Free energy of the four-state Potts model with couplings of both signs on the square lattice with second neighbours

The infinite square lattice with second neighbours has a site at each integer (x,y). Sites that differ by (1,0) or (0,1) share a bond of type 1, and those that differ by (1,−1) or (1,1) share a bond of type 2. Each site has one of the colours a, b, c, d, and δᵢⱼ is 1 for equal colours and 0 otherwise. The Boltzmann weight has a factor (3/2)^δᵢⱼ for each bond of type 1 and (1/4)^δᵢⱼ for each bond of type 2. Bound κ = lim Z^(1/N), where Z sums these weights on a rectangle of N sites with free boundaries. The free energy per site is −kT ln κ.

Bounds are rounded outwards (lower ones down, upper ones up), and the gaps between them come from the printed numbers.

Let λₙ and μₙ be the growth factors of Z per row on an open strip and on a cylinder, with rows of n sites. Building Z column by column instead uses a matrix S that is symmetric, because the weights are mirror symmetric. Rayleigh's principle for S, with half of a strip as trial vector, gives κ^(n−m) ≥ λₙ/λₘ for odd m < n, and tr Sⁿ gives κⁿ ≤ μₙ for even n (Calkin–Wilf).

Each growth factor is the top eigenvalue of a transfer matrix T. Rows equivalent under spatial symmetry or any permutation of the states form one class. Entry (i, j) sums the weights of all rows of class j that can follow one of class i.

Strip of 1, on a alone: λ₁ = 9/2.
Strip of 2, on aa, ab: 128T = [603 1056; 528 1448], so λ₂ = (2051 + √2944297)/256 ≈ 14.714.
Cylinder of 2, joined both ways round, on aa, ab: 4096T = [27729 26880; 20160 43024] has the characteristic factor x² − 70753x + 651111696, so μ₂ ≈ 14.619.
Strip of 3, on aaa, aab, aba, abc: 8192T = [55539 177696 54912 90624; 44424 153312 57536 92672; 41184 172608 107552 169472; 33984 139008 84736 153088] maps (14, 13, 19, 16) to (5580906, 5190928, 7575520, 6342272), so 6342272/16 ≤ 8192λ₃ ≤ 5190928/13. Numerically, λ₃ ≈ 48.599.
Cylinder of 3, on aaa, aab, abc: 262144T = [2654937 7440768 2015232; 1860192 5557248 2179072; 1133568 4902912 3473408] maps (42, 33, 32) to (421540122, 331247552, 320555008), so 320555008/32 ≤ 262144μ₃ ≤ 331247552/33. Numerically, μ₃ ≈ 38.272.

Each eigenvalue lies between a Rayleigh quotient and the largest ratio (Tv)ᵢ/vᵢ of a positive vector (Collatz–Wielandt), and what follows uses those enclosures unrounded, or the exact values. The table takes the best m, and gives the least gap so far in ln κ over the estimated entropy, Δ ≈ 1.2 per site. The time at n = 5 includes finding μ₅.
n | m | κ ≥ | κ ≤ | gap/Δ | time
2 | 1 | 3.2698 | 3.8235 | 13% | <0.01 s
3 | 1 | 3.2863 | – | 13% | <0.01 s
4 | 3 | 3.3056 | 3.3546 | 1.2% | <0.01 s
5 | 3 | 3.3059 | – | 1.2% | 0.02 s
6 | 5 | 3.3063 | 3.3130 | 0.17% | 0.1 s
7 | 5 | 3.3063 | – | 0.17% | 0.1 s
8 | 7 | 3.3063 | 3.3075 | 0.030% | 2 s
9 | 7 | 3.3063 | – | 0.030% | 2 s

Altogether 3.3063 ≤ κ ≤ 3.3075, so 1.19582 ≤ ln κ ≤ 1.19620. With all weights raised to the powers 1 ∓ 0.05, μ₈ gives κ ≤ 3.3035 and κ ≤ 3.3141. As ln κ is convex in that power, chords to κ ≥ 3.3063 bound its slope, the mean log weight per site: 0.016 ≤ ⟨ln w⟩ ≤ 0.048. So the entropy has 1.147 ≤ ln κ − ⟨ln w⟩ ≤ 1.181.